Is there a gap in a qutrit chain with the move 11 ↔ 20?

Each site of an infinite chain has the states |0⟩, |1⟩, |2⟩, and H = Σhᵢ, where hᵢ acts on 2 consecutive sites as P₁ + P₂, with orthogonal projectors on
P₁: |11⟩ − 2|20⟩
P₂: |02⟩
Bound Δ, the infimum of the positive spectrum over all finite defects and domain walls between zero-energy states.

All bounds are rounded outwards (lower ones down, upper ones up). The percentage width comes from the printed bounds.

The moves conserve the count N(1) + 2N(2). Up to period 3, the repeating patterns on which no term acts are 0, 2, 01, 12, 001 and 122.

Upper bounds. H maps a finite defect in such patterns only to other shapes and positions of it, and any positive level among these is at least Δ. A search of thousands of defects for low levels gave these examples:
- …000 2 000… and …000 11 000… form a closed class, which stays in place. On it 5H = [[9,−2], [−2,1]]. Here the lowest level is (5 − 2√5)/5 ≤ 0.1056.
- …000 12 000…, …000 111 000… and …000 201 000… form a closed class, which stays in place. On it 5H = [[4,−2,0], [−2,2,−2], [0,−2,9]]. Here the lowest level is (5 − √21)/5 ≤ 0.08349.
- …222 02 000…, …222 112 000…, …222 011 000…, …222 1111 000… and …222 1201 000… form a closed class, which stays in place. On it 5H = [[13,−2,−2,0,0], [−2,5,0,−2,0], [−2,0,5,−2,0], [0,−2,−2,3,−2], [0,0,0,−2,4]]. Here the lowest level is at most 0.0205964, a root of 125x⁴ − 625x³ + 915x² − 407x + 8.

On 3 sites, h₁+h₂ splits the strings on which it acts into connected classes:
002 (and 3 more with this spectrum): 1
011 020 (and 1 more with this spectrum): [[1,−2], [−2,9]]/5, characteristic polynomial 5x² − 10x + 1, eigenvalues (5 − 2√5)/5, (5 + 2√5)/5
110 200 (and 1 more with this spectrum): [[1,−2], [−2,4]]/5, eigenvalues 0, 1
111 120 201: [[2,−2,−2], [−2,4,0], [−2,0,4]]/5, eigenvalues 0, 4/5, 6/5

Lower bounds. Let εₘ be the least nonzero level of m consecutive terms with open ends. Terms more than 1 apart commute, so their products are ≥ 0, and ‖h‖ ≤ 1. Squaring the block and adding its translates, as Knabe did, then gives Δ ≥ (mεₘ − 1)/(m − 1), which no length below makes positive. More flexibly, a semidefinite program makes Σᵢⱼhᵢhⱼ/(m − |i − j|) − γΣhᵢ/m + Y⊗1 − 1⊗Y ≥ 0 on the block, where Y acts on the excited states of m − 1 terms, within each class of strings that they connect. Over all translates Y cancels and only distant products are missing, so H² ≥ γH and Δ ≥ γ.
m | largest matrix | εₘ ≥ | in the class of | unknowns in Y | γ | seconds
2 | 3 | 0.1055 | 011 | 2 | fails (≈ −0.79) | 0.01
3 | 5 | 0.0205 | 1111 | 15 | fails (≈ −0.20) | 0.04
4 | 8 | 0.0205 | 11110 | 77 | 0.0130 | 0.4
5 | 13 | 0.0205 | 111100 | 320 | 0.0205963 | 1
6 | 21 | 0.0205 | 0121111 | – | not run | 0.3
7 | 34 | 0.0205 | 00121111 | – | not run | 0.7

What mattered at m = 5. Each version of that inequality is limited by a worst block state (uncertified), whose products at distance 0, 1, … add up to about the best γ, in units of its energy. With Y = 0 it has 8, 28, 28, 28, 8% of its energy on successive terms (averaged over degenerate states), whereas Y forces equal shares.
version | % of its energy in the leading parts of h | products by distance | γ
Y = 0 | P₂: 60, P₁: 40 | 1.000, −1.399, 0.245, ≈0, ≈0 | none
no products beyond distance 1 | P₂: 50, P₁: 50 | 1.000, −1.327 | none
full | P₂: 59, P₁: 41 | 1.0000, −1.1697, 0.1903, ≈0, ≈0 | 0.0205963

So 0.0205963 ≤ Δ ≤ 0.0205964, a width of under 0.001% of the upper bound.